# Anderson's bound from overlapping clusters, with boundary terms: two N–H σ bonds of aniline with its N–H8 and N–H9 bonds stretched to 1.55 Å

Aniline (C₆H₇N, SMILES Nc1ccccc1, with its heavy atoms numbered from the left), with its N–H8 and N–H9 bonds stretched from 1.01 to 1.55 Å. We keep 4 electrons in 4 atom-centred combinations of RHF/6-31G orbitals, and freeze the other 46. They are 1 = sp(N→H8), 2 = s(H8), 3 = sp(N→H9), 4 = s(H9). Only the Coulomb integrals (pp|qq) and the larger exchange integrals (pq|pq) are kept, and the mean field of the others is included in h. Off-diagonal elements of h that are smaller than 40 millihartree are dropped.

H = Σ h_pq E_pq + ½ Σ (pq|rs) (E_pq E_rs − δ_qr E_ps), where E_pq = a†_p↑ a_q↑ + a†_p↓ a_q↓. It is defined by these rounded integrals, in units of 10 millihartree, with h_pq = h_qp and (pq|rs) = (qp|rs) = (rs|pq). Any others are zero.
h11 = −202, h22 = −136, h33 = −202, h44 = −136, h12 = −18, h13 = −9, h34 = −18
(11|11) = 79, (11|22) = 38, (11|33) = 66, (11|44) = 30, (22|22) = 69, (22|33) = 30, (22|44) = 20, (33|33) = 79, (33|44) = 38, (44|44) = 69
(13|13) = 6

Proved bounds are rounded outwards, and the gaps between them come from the printed numbers. Means, estimates and other approximate numbers below are rounded one at a time, so a list of them can miss its exact total in the last digit, and one that shows as zero may just be small. The bounds and gains that are used to compare choices come from unrounded coefficients, so a proof with rounded ones can differ from them. Choices that are combined are tuned again together, so their gains do not simply add.

The aim is to bound the lowest energy E of 4 electrons from below. If H is a sum of terms H_c on small clusters, and each has the lowest level e_c, then every H_c − e_c is a sum of squares, and E ≥ Σ e_c. Let z1 = E_11 − 1 be the excess of electrons in orbital 1, S1 its spin, T12 = E_12 + E_21 a hop and P12 = (E_12² + E_21²)/2 a pair hop, and so on.

## A trial state

For an upper bound use a Gutzwiller state ψ. Start from the determinant with these molecular orbitals, given as unnormalized combinations of orbitals 1 to 4:
two electrons in each of (8, 10, 1, −1) and (1, −1, 8, 10)
Expand it in occupations of the original orbitals, and multiply each term by g_p for every doubly occupied p, with g = (1, 0.4, 1, 0.4).
Summing exactly over its determinants gives ⟨z⟩ ≈ (0.13, −0.13, 0.13, −0.13) and E ≤ −505.60.

## Making H short-ranged

Choose a few clusters so that every hop and exchange integral lies in one, preferring those whose couplings are strong and share an orbital: A = {1, 2, 3} and B = {1, 3, 4}. We allow at most four clusters of three orbitals, and stop sooner if an extra one would add little in that respect.
In terms of the z, H has the constant −457, the linear terms −31.5 z1 − 13.5 z2 − 31.5 z3 − 13.5 z4, and the repulsion ½ Σ J_pq z_p z_q, with J_pq = (pp|qq) − ½ (pq|pq) for p ≠ q and J_pp = (pp|pp). An exchange integral also contributes (pq|pq)(P_pq − 2 S_p·S_q). The repulsion reaches beyond the clusters, so split it into a part that fits inside them and a long-ranged part W(z) that is a sum of squares when the charges add up to zero. The more is kept inside, the less is lost with W. Tuned numerically for clusters that share each term equally, and rounded, the part inside is
2.6 z1² + 24.4 z2² + 2.6 z3² + 24.4 z4² − 8.9 z1 z2 − 10.7 z1 z3 − 16.9 z1 z4 − 16.9 z2 z3 − 8.9 z3 z4
Exact elimination shows that the rest, W, is nonnegative for charges that add up to zero. So W(z − m) ≥ 0 for m = (0.1, −0.1, 0.1, −0.1), which is near ⟨z⟩ and has the same sum as z. Dropping that square leaves W(z) − W(z − m), which has at most a constant and terms that are linear in z. Since Σ z = 0, we can also take a tuned chemical potential μ = −21.7 from every linear term and put it in the constant, which matters because the number of electrons in a cluster is not fixed. Then
H ≥ −457.001 − 4.43 z1 + 13.56 z2 − 4.43 z3 + 13.56 z4 + 2.6 z1² + 24.4 z2² + 2.6 z3² + 24.4 z4² − 8.9 z1 z2 − 10.7 z1 z3 − 16.9 z1 z4 − 16.9 z2 z3 − 8.9 z3 z4 − 18 T12 − 9 T13 − 12 S1·S3 + 6 P13 − 18 T34

## Equal shares

Divide each term about equally among the clusters that contain it:
HA = −2.2 z1 + 13.56 z2 − 2.2 z3 + 1.3 z1² + 24.4 z2² + 1.3 z3² − 8.9 z1 z2 − 18 T12 − 5.3 z1 z3 − 4.5 T13 − 6 S1·S3 + 3 P13 − 16.9 z2 z3
HB = −2.23 z1 − 2.23 z3 + 13.56 z4 + 1.3 z1² + 1.3 z3² + 24.4 z4² − 5.4 z1 z3 − 4.5 T13 − 6 S1·S3 + 3 P13 − 16.9 z1 z4 − 8.9 z3 z4 − 18 T34

| cluster | lowest level, rounded down, with its three best numbers of electrons |
| --- | --- |
| A | −24.71 with 2 (singlet); −24.71 with 3 (doublet); −24.73 with 4 (singlet) |
| B | −24.67 with 2 (singlet); −24.71 with 3 (doublet); −24.76 with 4 (singlet) |

So E ≥ −457.001 − 24.73 − 24.76 = −506.491.

## Where the clusters disagree

The bound can be low because we dropped a square, or because the separate ground states of the clusters fail to fit together into one state of all the electrons. To fit, they must at least agree about the orbitals that they share. We compare seven types of operator on those orbitals: charges, squared charges, products of charges, hops, spin couplings, pair hops and hops times charges, by which we mean (z_p + z_q) T_pq. Here are the means in those ground states, for up to three operators of each type, on which they differ most.

| operator | in each cluster | in ψ |
| --- | --- | --- |
| z1 | 0.08 in A, 0.94 in B | 0.13 |
| z3 | 0.94 in A, 0.08 in B | 0.13 |
| z1² | 0.32 in A, 0.94 in B | 0.33 |
| z3² | 0.94 in A, 0.32 in B | 0.33 |

Adding x times an operator to one cluster and taking it from another leaves the sum unchanged. To first order it raises the bound by x times the difference of the means, so it should be added where its mean is larger. But that holds only until another level of a cluster becomes its lowest, which can be almost at once, as tuning μ tends to leave two levels nearly tied. So the means are only a guide. Even operators that aren't in H can be moved.

Here is the bound when some types of operator may be moved in the best way, with μ and the split of the repulsion tuned again each time (computed, not proved). With exactly equal shares it is about −506.36, and all the types together would give about −506.22. To find which of them matter, add them one at a time, best first. Stop at four, or once all the rest would gain less than 1 millihartree or 8% of the remaining gap to the upper bound. Besides rounding, two things can make a proof fall short of these bounds: its tuning favours small coefficients, and leaves W a safety margin.

Alone: charges, −506.36; squared charges, −506.26; products of charges, −506.36; hops, −506.36; spin couplings, −506.36; pair hops, −506.36; hops times charges, −506.36. Take the squared charges.

## A second bound

Tuned again for that choice, and rounded, the part inside is
10.1 z1² + 24.5 z2² + 10.1 z3² + 24.5 z4² − 1.3 z1 z2 + 4.3 z1 z3 − 9.3 z1 z4 − 9.3 z2 z3 − 1.3 z3 z4
Exact elimination shows that the new W is also nonnegative for charges that add up to zero. With the same m, and μ = −23.4,
H ≥ −457.003 − 4.21 z1 + 13.76 z2 − 4.21 z3 + 13.76 z4 + 10.1 z1² + 24.5 z2² + 10.1 z3² + 24.5 z4² − 1.3 z1 z2 + 4.3 z1 z3 − 9.3 z1 z4 − 9.3 z2 z3 − 1.3 z3 z4 − 18 T12 − 9 T13 − 12 S1·S3 + 6 P13 − 18 T34

Letting the squared charges move, and rounding, gives
HA = −2.1 z1 + 13.76 z2 − 2.1 z3 + 9.2 z1² + 24.5 z2² + 0.9 z3² − 1.3 z1 z2 − 18 T12 + 2.1 z1 z3 − 4.5 T13 − 6 S1·S3 + 3 P13 − 9.3 z2 z3
HB = −2.11 z1 − 2.11 z3 + 13.76 z4 + 0.9 z1² + 9.2 z3² + 24.5 z4² + 2.2 z1 z3 − 4.5 T13 − 6 S1·S3 + 3 P13 − 9.3 z1 z4 − 1.3 z3 z4 − 18 T34

| cluster | lowest level, rounded down, with its three best numbers of electrons |
| --- | --- |
| A | −24.66 with 2 (singlet); −24.67 with 3 (doublet); −24.63 with 4 (singlet) |
| B | −24.68 with 2 (singlet); −24.68 with 3 (doublet); −24.63 with 4 (singlet) |

So E ≥ −457.003 − 24.67 − 24.68 = −506.353.

The lower bound is at most 0.76 below the upper bound. Evaluating each nonnegative part in ψ shows where that slack lies.

| part | slack |
| --- | --- |
| the dropped square W(z − m) | 0.06 |
| cluster A, above its lowest level | 0.34 |
| cluster B, above its lowest level | 0.35 |
| rounding of the total and of the rows above | 0.01 |

## Result

So, rounding outwards, −506.36 ≤ E ≤ −505.60 is proved for this Hamiltonian. The window is 0.76 wide (about 7.6 millihartree). Diagonalizing in floating point gives E ≈ −506.22, which isn't part of the proof.

# The same method for 6 electrons in 4 orbitals of formaldonitrone with its H4–C–N–O dihedral at 88°

Formaldonitrone (CH₃NO, SMILES C=[NH+][O-]), turned about its C–N bond so that the dihedral H4–C–N–O is 88° (from 0°). Bond lengths in Å: C–N 1.29; N–O 1.24. We keep 6 electrons in 4 atom-centred combinations of RHF/6-31G* orbitals, and freeze the other 18. They are 1 = p(O), 2 = p(C), 3 = p(N), 4 = p′(O). Only the Coulomb integrals (pp|qq) and the larger exchange integrals (pq|pq) are kept, and the mean field of the others is included in h. Off-diagonal elements of h that are smaller than 30 millihartree are dropped.

H = Σ h_pq E_pq + ½ Σ (pq|rs) (E_pq E_rs − δ_qr E_ps), where E_pq = a†_p↑ a_q↑ + a†_p↓ a_q↓. It is defined by these rounded integrals, in units of 10 millihartree, with h_pq = h_qp and (pq|rs) = (qp|rs) = (rs|pq). Any others are zero.
h11 = −305, h22 = −178, h33 = −248, h44 = −300, h13 = −3, h23 = −9, h24 = 5, h34 = −18
(11|11) = 78, (11|22) = 23, (11|33) = 38, (11|44) = 69, (22|22) = 57, (22|33) = 35, (22|44) = 24, (33|33) = 74, (33|44) = 40, (44|44) = 76
(14|14) = 4

The aim is to bound the lowest energy E of 6 electrons from below.

## A trial state

For an upper bound use a Gutzwiller state ψ. Start from the determinant with these molecular orbitals, given as unnormalized combinations of orbitals 1 to 4:
two electrons in each of (20, 0, 1, 0), (0, 20, 9, −2) and (0, −3, 11, 20)
Expand it in occupations of the original orbitals, and multiply each term by g_p for every doubly occupied p, with g = (0.7, 0.4, 0.8, 0.6).
Summing exactly over its determinants gives ⟨z⟩ ≈ (1.00, 0.34, 0.20, 0.46) and E ≤ −960.28.

## Making H short-ranged

Choose a few clusters so that every hop and exchange integral lies in one, preferring those whose couplings are strong and share an orbital: A = {1, 3, 4} and B = {2, 3, 4}. We allow at most four clusters of three orbitals, and stop sooner if an extra one would add little in that respect.
In terms of the z, H has the constant −804, the linear terms −138 z1 − 67.5 z2 − 98 z3 − 131 z4, and the repulsion ½ Σ J_pq z_p z_q, with J_pq = (pp|qq) − ½ (pq|pq) for p ≠ q and J_pp = (pp|pp). An exchange integral also contributes (pq|pq)(P_pq − 2 S_p·S_q). The repulsion reaches beyond the clusters, so split it into a part that fits inside them and a long-ranged part W(z) that is a sum of squares when the charges add up to zero. Tuned numerically for clusters that share each term equally, and rounded, the part inside is
−3.4 z1² + 22.5 z2² + 15.9 z3² + 2.4 z4² + 3.1 z1 z3 + 0.9 z1 z4 + 8.1 z2 z3 − 15 z2 z4 − 13 z3 z4
Exact elimination shows that the rest, W, is nonnegative for charges that add up to zero. So W(z − m) ≥ 0 for m = (1, 0.3, 0.2, 0.5), which is near ⟨z⟩ and has the same sum as z. Dropping that square leaves W(z) − W(z − m), which has at most a constant and terms that are linear in z. Since Σ z = 2, we can also take a tuned chemical potential μ = 5.6 from every linear term and put it in the constant, which matters because the number of electrons in a cluster is not fixed. Then
H ≥ −905.178 − 11.87 z1 − 21.62 z2 − 25.69 z3 − 12.6 z4 − 3.4 z1² + 22.5 z2² + 15.9 z3² + 2.4 z4² + 3.1 z1 z3 + 0.9 z1 z4 + 8.1 z2 z3 − 15 z2 z4 − 13 z3 z4 − 3 T13 − 8 S1·S4 + 4 P14 − 9 T23 + 5 T24 − 18 T34

## Equal shares

Divide each term about equally among the clusters that contain it:
HA = −11.87 z1 − 12.8 z3 − 6.3 z4 − 3.4 z1² + 8 z3² + 1.2 z4² + 3.1 z1 z3 − 3 T13 + 0.9 z1 z4 − 8 S1·S4 + 4 P14 − 6.5 z3 z4 − 9 T34
HB = −21.62 z2 − 12.89 z3 − 6.3 z4 + 22.5 z2² + 7.9 z3² + 1.2 z4² + 8.1 z2 z3 − 9 T23 − 15 z2 z4 + 5 T24 − 6.5 z3 z4 − 9 T34

| cluster | lowest level, rounded down, with its three best numbers of electrons |
| --- | --- |
| A | −27.84 with 4 (singlet); −27.77 with 5 (doublet); −27.67 with 6 (singlet) |
| B | −30.01 with 4 (singlet); −30.01 with 5 (doublet); −22.61 with 6 (singlet) |

So E ≥ −905.178 − 27.84 − 30.01 = −963.028.

## Where the clusters disagree

The bound can be low because we dropped a square, or because the separate ground states of the clusters fail to fit together into one state of all the electrons. Here are the means in those ground states, for up to three operators of each type, on which they differ most.

| operator | in each cluster | in ψ |
| --- | --- | --- |
| z3 | 0.11 in A, 0.45 in B | 0.20 |
| z4 | −0.08 in A, 0.92 in B | 0.46 |
| z3² | 0.33 in A, 0.45 in B | 0.41 |
| z4² | 0.32 in A, 0.92 in B | 0.52 |
| z3 z4 | −0.30 in A, 0.37 in B | −0.11 |
| T34 | 1.81 in A, 0.42 in B | 1.27 |
| S3·S4 | −0.50 in A, 0.00 in B | −0.18 |
| P34 | 0.30 in A, 0.00 in B | 0.11 |
| (z3 + z4) T34 | 0.02 in A, 0.42 in B | 0.59 |

Here is the bound when some types of operator may be moved in the best way, with μ and the split of the repulsion tuned again each time (computed, not proved). With exactly equal shares it is about −962.93, and all the types together would give about −960.33.

Alone: charges, −960.36; squared charges, −962.56; products of charges, −962.63; hops, −962.92; spin couplings, −962.60; pair hops, −962.93; hops times charges, −962.91. Take the charges.

## A second bound

Tuned again for that choice, and rounded, the part inside is
19.7 z1² + 24.7 z2² + 5 z3² + 17.7 z4² − 13.2 z1 z3 + 27.5 z1 z4 − 0.8 z2 z3 − 12.2 z3 z4
Exact elimination shows that the new W is also nonnegative for charges that add up to zero. With the same m, and μ = 4.7,
H ≥ −868.455 − 67.21 z1 − 27.76 z2 − 1.86 z3 − 58.26 z4 + 19.7 z1² + 24.7 z2² + 5 z3² + 17.7 z4² − 13.2 z1 z3 + 27.5 z1 z4 − 0.8 z2 z3 − 12.2 z3 z4 − 3 T13 − 8 S1·S4 + 4 P14 − 9 T23 + 5 T24 − 18 T34

Letting the charges move, and rounding, gives
HA = −67.21 z1 + 8.8 z3 − 40.7 z4 + 19.7 z1² + 2.5 z3² + 8.8 z4² − 13.2 z1 z3 − 3 T13 + 27.5 z1 z4 − 8 S1·S4 + 4 P14 − 6.1 z3 z4 − 9 T34
HB = −27.76 z2 − 10.66 z3 − 17.56 z4 + 24.7 z2² + 2.5 z3² + 8.9 z4² − 0.8 z2 z3 − 9 T23 + 5 T24 − 6.1 z3 z4 − 9 T34

| cluster | lowest level, rounded down, with its three best numbers of electrons |
| --- | --- |
| A | −59.89 with 4 (singlet); −59.91 with 5 (doublet); −59.91 with 6 (singlet) |
| B | −32.05 with 4 (singlet); −31.99 with 5 (doublet); −26.78 with 6 (singlet) |

So E ≥ −868.455 − 59.91 − 32.05 = −960.415.

The lower bound is at most 0.14 below the upper bound.

| part | slack |
| --- | --- |
| the dropped square W(z − m) | 0.03 |
| cluster A, above its lowest level | 0.07 |
| cluster B, above its lowest level | 0.04 |

## Result

So, rounding outwards, −960.42 ≤ E ≤ −960.28 is proved for this Hamiltonian. The window is 0.14 wide (about 1.4 millihartree). Diagonalizing in floating point gives E ≈ −960.33, which isn't part of the proof.